N-representability conditions along a potential curve: starting from the π electrons of the molecule C=CC(=C)Cl

We compare three geometries.
A. The molecule C₄H₅Cl (SMILES C=CC(=C)Cl, with its heavy atoms numbered from the left). Bond lengths in Å: C1–C2, C3–C4 1.33.
B. The molecule C₄H₅Cl, with its C1–C2 bond stretched from 1.33 to 1.85 Å. Bond lengths in Å: C3–C4 1.33.
C. The molecule C₄H₅Cl, with its C1–C2 bond stretched from 1.33 to 2.70 Å. Bond lengths in Å: C3–C4 1.33.

We keep 6 electrons in 5 atom-centred combinations of RHF/6-31G orbitals, and freeze the other 40. They are 1 = p(C1), 2 = p(C2), 3 = p(C3), 4 = p(C4), 5 = p(Cl).

H = Σ h_pq E_pq + ½ Σ (pq|rs)(E_pq E_rs − δ_qr E_ps), where E_pq = a_p†a_q + b_p†b_q, and a and b annihilate up and down electrons. Our bounds are for this finite model, defined by these rounded integrals, with h_pq = h_qp, (pq|rs) = (qp|rs) = (rs|pq) and all others zero. Repulsion integrals under 2 were replaced by their mean field. All energies are in millihartree. H leaves out the nuclear repulsion and the frozen electrons' energy, which change with the geometry, so only the gaps can be compared between geometries. Each integral is given at A/B/C.
h11 = −1357/−1233/−1073, h22 = −1582/−1509/−1450, h33 = −1801/−1775/−1751, h44 = −1427/−1412/−1401, h55 = −1788/−1775/−1755, h12 = −140/−53/−8, h13 = 9/7/2, h14 = 0/−2/−2, h15 = −8/−3/−2, h23 = −118/−115/−114, h24 = 7/6/4, h25 = 7/5/5, h34 = −135/−138/−138, h35 = −85/−84/−85, h45 = 2/2/4
(11|11) = 607/568/557, (11|22) = 332/266/193, (11|33) = 201/174/139, (11|44) = 139/125/106, (11|55) = 166/154/134, (22|22) = 630/594/584, (22|33) = 317/312/311, (22|44) = 202/199/199, (22|55) = 183/182/182, (33|33) = 647/648/649, (33|44) = 333/333/332, (33|55) = 272/272/272, (44|44) = 607/605/603, (44|55) = 187/187/186, (55|55) = 534/535/535
(12|12) = 6/4/2, (23|23) = 4/4/4, (34|34) = 6/5/5, (35|35) = 2/2/2
(11|12) = −12/−14/−12, (11|13) = 3/2/0, (11|14) = 5/6/6, (11|15) = −2/0/0, (11|23) = −3/−2/0, (11|24) = 0/−2/−2, (11|34) = −2/0/0, (22|12) = −13/−16/−13, (22|13) = 0/0/2, (22|23) = −5/−4/−5, (22|24) = 2/4/6, (22|34) = −4/−4/−4, (33|12) = −4/−5/−3, (33|13) = 2/0/0, (33|23) = −7/−8/−9, (33|24) = 0/2/3, (33|34) = −13/−12/−11, (33|35) = −5/−5/−5, (33|45) = 2/2/0, (44|12) = −2/−2/0, (44|13) = 0/−2/−2, (44|14) = 4/6/7, (44|23) = −3/−4/−4, (44|24) = 2/4/5, (44|34) = −10/−10/−9, (44|35) = −2/−2/−2, (44|45) = 3/3/3, (55|15) = 0/−2/0, (55|34) = −2/−2/−2, (55|45) = 2/2/2

We want one set of conditions that bounds the energy E of the lowest singlet well at all three geometries. Which are needed where? The variational 2-RDM (two-electron reduced density matrix) lower bound, or bootstrap, is a semidefinite program. Its unknowns are the one- and two-body moments (expectation values), and it minimizes ⟨H⟩ under conditions that the true state meets. The moments that it finds, the minimizer, need not be those of any state. They can be taken real, and averaged over spin rotations. We start with the sum rules ⟨N⟩ = 6, ⟨E_pq N⟩ = 6⟨E_pq⟩ and ⟨S²⟩ = 0, and with ⟨O†O⟩ ≥ 0 for every O that removes two electrons (the P condition), adds two (Q) or moves one (G). At each step we try further conditions, going on to larger ones, up to a limit, if none gains much. We shortlist them by their results, and from that list keep the cheapest that lowers the largest gap at least half as much as the best.

For orbital 1, say, α1 = a1†a1, β1 = b1†b1, α1′ = 1 − α1, n1 = E11, m1 = 2 − n1, q1 = n1 − 1, S1 is its spin, and s1 projects on single occupation. Numbers are computed in floating point unless they are called proved. Proved bounds are rounded outwards. Unproved energies and gains can be off by 1 in their last digit, as we round them so that they add up. Working uses the printed numbers, an expectation value given without working uses the unrounded moments, and a 0 may be a small number rounded.

The upper bounds come from trial states. Their main configurations are given as the number of electrons in each orbital, with their weights rounded down.
At A, the lowest singlet eigenvector is at −6524.198, with 11112 44.6%, 02112 9.5%, 11202 9.1%, 20112 8.7%, 11022 8.6%, 02022 2.3%.
At B, the lowest singlet eigenvector is at −6267.578, with 11112 53.2%, 11202 10.3%, 11022 9.7%, 02112 4.3%, 10212 3.8%, 20112 3.8%.
At C, the lowest singlet eigenvector is at −6094.215, with 11112 60.4%, 11202 10.7%, 11022 10.2%, 10212 5.4%, 12012 4.5%, 11211 2.2%.

Step 1. P, Q and G leave gaps of 1.486, 2.282 and 2.115.

We look at A. We show a few of the moments, rounded, in units of 10⁻⁴. We mostly pick ones that differ a lot from the trial state's, or that a test below depends on.
moment | meaning | trial state | minimizer
q1q4 | excess electrons in p(C1) times excess electrons in p(C4) | −245 | −336
S1·S3 | spin correlation of p(C1) and p(C3) | 400 | 462
S1·S4 | spin correlation of p(C1) and p(C4) | −926 | −1013
S2·S3 | spin correlation of p(C2) and p(C3) | −678 | −793
S2·S4 | spin correlation of p(C2) and p(C4) | 413 | 479
E32 | an electron from p(C2) to p(C3) | 3022 | 3097
E41 | an electron from p(C1) to p(C4) | −2541 | −2648
Against the trial state, the minimizer changes the terms of H that move no electrons by −2.10. Among the others, it saves most on moving an electron from p(C2) to p(C3) (−1.96).

To find the numbered tests, we scan thousands of simple inequalities at the minimizer, and pick a few that it breaks, favouring short ones with a large estimated gain.

Erdahl's T1 condition is ⟨O†O + OO†⟩ ≥ 0 for any sum O of products of three annihilators. The three-body terms cancel.
(1) This tests the amplitude for moving an electron from p(C2) to p(C4) with the T1 operators u = a1a2b4, v = a1a4b4 and w = a1b2a4, writing (u,v) for ⟨u†v + vu†⟩.
(u,u) = ⟨α1α2β4 + α1′α2′β4′⟩ = ⟨¼ + ¼ q1q2 + ¼ q1q4 + ¼ q2q4 + ⅓ S1·S2 − ⅓ S1·S4 − ⅓ S2·S4⟩ = 2500 + ¼(−2671) + ¼(−336) + ¼(69) + ⅓(−4762) − ⅓(−1013) − ⅓(479) ≈ 356
(v,v) = ⟨α1α4β4 + α1′α4′β4′⟩ = ⟨½ − ½ s4 + ½ q1q4⟩ = 5000 − ½(7089) + ½(−336) = 1287.5
(w,w) = ⟨α1β2α4 + α1′β2′α4′⟩ = ⟨¼ + ¼ q1q2 + ¼ q1q4 + ¼ q2q4 − ⅓ S1·S2 + ⅓ S1·S4 − ⅓ S2·S4⟩ = 2500 + ¼(−2671) + ¼(−336) + ¼(69) − ⅓(−4762) + ⅓(−1013) − ⅓(479) = 2855.5
(u,v) = ⟨−a4†a2 + a4†a2α1 + a4†a2β4⟩ = ⟨−⅓ E42 + ½ E42n4 + ⅙ E42q1 − ⅙ E12E41⟩ = −⅓(−40) + ½(43) + ⅙(776) − ⅙(−3123) ≈ 685
(u,w) = ⟨−a2†b4†b2a4⟩ = ⟨⅔ S2·S4⟩ = ⅔(479) ≈ 319
(v,w) = ⟨b4†b2 − b4†b2α1 − b4†b2α4⟩ = ⟨⅙ E42 − ½ E42n4 − ⅓ E42q1 − ⅙ E12E41⟩ = ⅙(−40) − ½(43) − ⅓(776) − ⅙(−3123) ≈ 234
For O = 14u − 7v − w, (O,O) = 196(356) + 49(1287.5) + 2855.5 − 196(685) − 28(319) + 14(234) = −4197, which is impossible. The trial state gives 1505.

We look at B.
moment | meaning | trial state | minimizer
S1·S4 | spin correlation of p(C1) and p(C4) | −1945 | −2035
S2·S3 | spin correlation of p(C2) and p(C3) | −1395 | −1513
E32 | an electron from p(C2) to p(C3) | 4011 | 4095
E42m2 | an electron from p(C2) to p(C4), times holes in p(C2) | −751 | −667
E21E32 | electrons from p(C1) to p(C2) and from p(C2) to p(C3) | 2365 | 2662
Against the trial state, the minimizer changes the terms of H that move no electrons by −2.96. Among the others, it saves most on moving an electron from p(C2) to p(C3) (−2.14).

T2 is like T1, but for products of a creator followed by two annihilators.
(2) This tests the amplitude for moving an electron from p(C2) to p(C4) with the T2 operators u = b4†a1a2, v = b2†a1a2 and w = b1†a2a4.
(u,u) = ⟨α1α2β4′ + α1′α2′β4⟩ = ⟨¼ + ¼ q1q2 − ¼ q1q4 − ¼ q2q4 + ⅓ S1·S2 + ⅓ S1·S4 + ⅓ S2·S4⟩ = 171
(v,v) = ⟨α1α2β2′ + α1′α2′β2⟩ = ⟨½ s2 + ⅔ S1·S2⟩ = 381
(w,w) = ⟨β1′α2α4 + β1α2′α4′⟩ = ⟨¼ − ¼ q1q2 − ¼ q1q4 + ¼ q2q4 + ⅓ S1·S2 + ⅓ S1·S4 + ⅓ S2·S4⟩ = 695
(u,v) = ⟨b4†b2 − b4†b2α1 − b4†b2α2⟩ = ⟨−⅓ E42 + ½ E42m2 − ⅓ E42q1 − ⅙ E12E41⟩ = 224
(u,w) = ⟨a4†b4†b1a1⟩ = ⟨½ E41²⟩ = 41
(v,w) = ⟨a4†b2†b1a1⟩ = ⟨½ E21E41⟩ = −264
For O = 3u − 2v − w, (O,O) = 9(171) + 4(381) + 695 − 12(224) − 6(41) + 4(−264) = −232, which is impossible. The trial state gives 242. Mixing in 232/474 ≈ 49% of the trial state would repair it, so alone it can close at most that much of the gap.

(3) This tests the amplitude for moving an electron from p(C2) to p(C4) with the T1 operators u = a1b1a2, v = a1b1a4 and w = a1a2b3.
(u,u) = ⟨α1β1α2 + α1′β1′α2′⟩ = ⟨½ − ½ s1 + ½ q1q2⟩ = 104
(v,v) = ⟨α1β1α4 + α1′β1′α4′⟩ = ⟨½ − ½ s1 + ½ q1q4⟩ = 595
(w,w) = ⟨α1α2β3 + α1′α2′β3′⟩ = ⟨¼ + ¼ q1q2 + ¼ q1q3 + ¼ q2q3 + ⅓ S1·S2 − ⅓ S1·S3 − ⅓ S2·S3⟩ = 451
(u,v) = ⟨−a4†a2 + a4†a2α1 + a4†a2β1⟩ = ⟨½ E42q1⟩ = 231
(u,w) = ⟨b3†b1 − b3†b1α1 − b3†b1α2⟩ = ⟨−⅓ E31 + ½ E31m1 − ⅓ E31q2 − ⅙ E21E32⟩ = −165
(v,w) = ⟨−a4†b1†b3a2⟩ = ⟨−⅙ E12E43 − ⅓ E42E13⟩ = −78
For O = 8u − 3v + 2w, (O,O) = 64(104) + 9(595) + 4(451) − 48(231) + 32(−165) − 12(−78) = −1617, which is impossible. The trial state gives 676. So alone it can close at most 1617/2293 ≈ 71% of the gap.

We look at C.
moment | meaning | trial state | minimizer
s3 | p(C3) singly occupied | 6585 | 6742
S2·S3 | spin correlation of p(C2) and p(C3) | −2070 | −2133
E32 | an electron from p(C2) to p(C3) | 4742 | 4779
E42m2 | an electron from p(C2) to p(C4), times holes in p(C2) | −979 | −917
E12E41 | electrons from p(C2) to p(C1) and from p(C1) to p(C4) | −4607 | −4919
Against the trial state, the minimizer changes the terms of H that move no electrons by −2.57. Among the others, it saves most on moving an electron from p(C2) to p(C3) (−0.92), then an electron from p(C1) to p(C2) (−0.36).

(4) This tests the amplitude for moving an electron from p(C2) to p(C4) with the T2 operators u = b2†a1a2, v = b2†a1a4 and w = b4†a1a2.
(u,u) = ⟨α1α2β2′ + α1′α2′β2⟩ = ⟨½ s2 + ⅔ S1·S2⟩ = 531
(v,v) = ⟨α1β2′α4 + α1′β2α4′⟩ = ⟨¼ − ¼ q1q2 + ¼ q1q4 − ¼ q2q4 + ⅓ S1·S2 + ⅓ S1·S4 + ⅓ S2·S4⟩ = 236
(w,w) = ⟨α1α2β4′ + α1′α2′β4⟩ = ⟨¼ + ¼ q1q2 − ¼ q1q4 − ¼ q2q4 + ⅓ S1·S2 + ⅓ S1·S4 + ⅓ S2·S4⟩ = 183
(u,v) = ⟨a4†a2α1 − a4†a2β2⟩ = ⟨−⅓ E42 + ½ E42m2 + ⅙ E42q1 − ⅙ E12E41⟩ = 383
(u,w) = ⟨b4†b2 − b4†b2α1 − b4†b2α2⟩ = ⟨−⅓ E42 + ½ E42m2 − ⅓ E42q1 − ⅙ E12E41⟩ = 342
(v,w) = ⟨−a4†b4†b2a2⟩ = ⟨−½ E42²⟩ = 178
For O = u − v − w, (O,O) = 531 + 236 + 183 − 2(383) − 2(342) + 2(178) = −144, which is impossible. The trial state gives 32. So alone it can close at most 144/176 ≈ 82% of the gap.

Braces limit O to some orbitals. Three sets in braces give the orbitals for each of O's three factors. Doublet or quartet limits O to that spin.
A condition's cost is its number of Lagrange multipliers: one for an equation or inequality, and r(r + 1)/2 for each spin block with r rows, which makes 1000 for P, Q and G. Its gain is the rise in the bound when we add it and solve again.
To search for good orbitals for a type of condition, we estimate the gains of many choices at one geometry, solve with up to three of the most promising, and list the best at that geometry. Other candidates may just take the orbitals of a numbered test. In all we solve with 19 conditions, and list 13.
condition | cost | gain at A | gain at B | gain at C | largest gap
(3) alone | 1 | 0.000 | 0.308 | 0.005 | 2.110
(2) alone | 1 | 0.000 | 0.241 | 0.576 | 2.041
(4) alone | 1 | 0.000 | 0.000 | 0.944 | 2.282
(4) with any coefficients | 6 | 0.010 | 0.250 | 1.219 | 2.032
T1 on {1}{4}{2,4} | 7 | 0.349 | 0.227 | 0.026 | 2.089
T1 on {1,2,4} | 37 | 0.368 | 0.305 | 0.171 | 1.977
T2 on {2,4}†{1}{2,4} | 46 | 0.297 | 0.382 | 1.220 | 1.900
quartet T1 | 55 | 0.000 | 0.000 | 0.000 | 2.282
(2) for every choice of orbitals | 60 | 0.000 | 0.241 | 0.576 | 2.041
T1 on {1}{1,2,4}{1,3,4} | 61 | 0.779 | 1.029 | 0.366 | 1.749
(3) for every choice of orbitals | 120 | 0.000 | 0.308 | 0.005 | 2.110
quartet T2 on {2,3,4}†{1,3,4}{2,3,4} | 171 | 1.115 | 1.646 | 1.696 | 0.636
T2 on {1,2,3,4}†{2}{1,4} | 172 | 0.468 | 0.711 | 0.936 | 1.571
We keep quartet T2 on {2,3,4}†{1,3,4}{2,3,4}, and the gaps become 0.371, 0.636 and 0.419.

Step 2. The largest gap is at B.
moment | meaning | trial state | minimizer
S1·S4 | spin correlation of p(C1) and p(C4) | −1945 | −2002
S2·S3 | spin correlation of p(C2) and p(C3) | −1395 | −1443
E32 | an electron from p(C2) to p(C3) | 4011 | 4048
E31q2 | an electron from p(C1) to p(C3), times excess electrons in p(C2) | −1060 | −1035
E21E32 | electrons from p(C1) to p(C2) and from p(C2) to p(C3) | 2365 | 2429

(5) This tests the amplitude for moving an electron from p(C2) to p(C4) with the T1 operators u = a1b1a2, v = a1b1a4 and w = a1a2b3.
(u,u) = ⟨α1β1α2 + α1′β1′α2′⟩ = ⟨½ − ½ s1 + ½ q1q2⟩ = 93
(v,v) = ⟨α1β1α4 + α1′β1′α4′⟩ = ⟨½ − ½ s1 + ½ q1q4⟩ = 605
(w,w) = ⟨α1α2β3 + α1′α2′β3′⟩ = ⟨¼ + ¼ q1q2 + ¼ q1q3 + ¼ q2q3 + ⅓ S1·S2 − ⅓ S1·S3 − ⅓ S2·S3⟩ = 430
(u,v) = ⟨−a4†a2 + a4†a2α1 + a4†a2β1⟩ = ⟨½ E42q1⟩ = 220
(u,w) = ⟨b3†b1 − b3†b1α1 − b3†b1α2⟩ = ⟨−⅓ E31 + ½ E31m1 − ⅓ E31q2 − ⅙ E21E32⟩ = −121
(v,w) = ⟨−a4†b1†b3a2⟩ = ⟨−⅙ E12E43 − ⅓ E42E13⟩ = −108
For O = 6u − 2v + w, (O,O) = 36(93) + 4(605) + 430 − 24(220) + 12(−121) − 4(−108) = −102, which is impossible. The trial state gives 164. So alone it can close at most 102/266 ≈ 38% of the gap.

We can ask that a few orbitals have a positive reduced density matrix, with only the electron numbers and spins that the other orbitals can complete. Its higher moments are new unknowns, shared with any other condition on those orbitals.
We solve with 13 conditions, and list 6.
condition | cost | gain at A | gain at B | gain at C | largest gap
(5) alone | 1 | 0.000 | 0.015 | 0.000 | 0.621
density matrix of {1,2} | 15 | 0.005 | 0.009 | 0.014 | 0.627
quartet T1 | 55 | 0.000 | 0.000 | 0.000 | 0.636
density matrix of {1,2,3} | 91 | 0.204 | 0.327 | 0.189 | 0.309
T2 on {1,2,3}†{1}{1,2,4} | 141 | 0.000 | 0.000 | 0.025 | 0.636
T1 on {1,3}{1,2,4}{2,3,4} | 181 | 0.172 | 0.260 | 0.149 | 0.376
We keep the density matrix of {1,2,3}, and the gaps become 0.167, 0.309 and 0.230.

Step 3. The largest gap is at B.
moment | meaning | trial state | minimizer
S1·S4 | spin correlation of p(C1) and p(C4) | −1945 | −1964
S2·S3 | spin correlation of p(C2) and p(C3) | −1395 | −1414
S2·S4 | spin correlation of p(C2) and p(C4) | 935 | 949
E32 | an electron from p(C2) to p(C3) | 4011 | 4022
E35 | an electron from p(Cl) to p(C3) | 1902 | 1918

We solve with 5 conditions, and list 3.
condition | cost | gain at A | gain at B | gain at C | largest gap
quartet T1 | 55 | 0.000 | 0.000 | 0.000 | 0.309
density matrix of {1,2,4} | 91 | 0.042 | 0.154 | 0.087 | 0.155
T1 on {1,2}{1,4}{2,3,4} | 130 | 0.019 | 0.084 | 0.058 | 0.225
We keep the density matrix of {1,2,4}, and the gaps become 0.125, 0.155 and 0.143.

T2′ extends T2 by letting each of its two squares add its own single annihilators, on any of the same orbitals, to O.
The non-parallelity error, the largest gap less the smallest, has gone from 0.796 to 0.030. For comparison, P, Q and G would leave 0.040, 0.073 and 0.052 with all of T1 at a cost of 875, or 0.000, 0.000 and 0.000 with all of T2′ at a cost of 10455.

For the conditions that we kept, the Lagrange multipliers write H as a constant plus terms with nonnegative expectation values (a sum-of-squares certificate, too long to print). Rounding them and the trial states, checking in exact arithmetic and rounding the result outwards proves −6524.324 ≤ E(A) ≤ −6524.198, −6267.733 ≤ E(B) ≤ −6267.577 and −6094.359 ≤ E(C) ≤ −6094.215.
Evaluating the certificate in the trial state shows where the remaining gap at B is, rounded so as to add up: 0.008 in P, 0.042 in Q, 0.053 in G, 0.023 in quartet T2 on {2,3,4}†{1,3,4}{2,3,4}, 0.020 in the density matrix of {1,2,3} and 0.009 in the density matrix of {1,2,4}.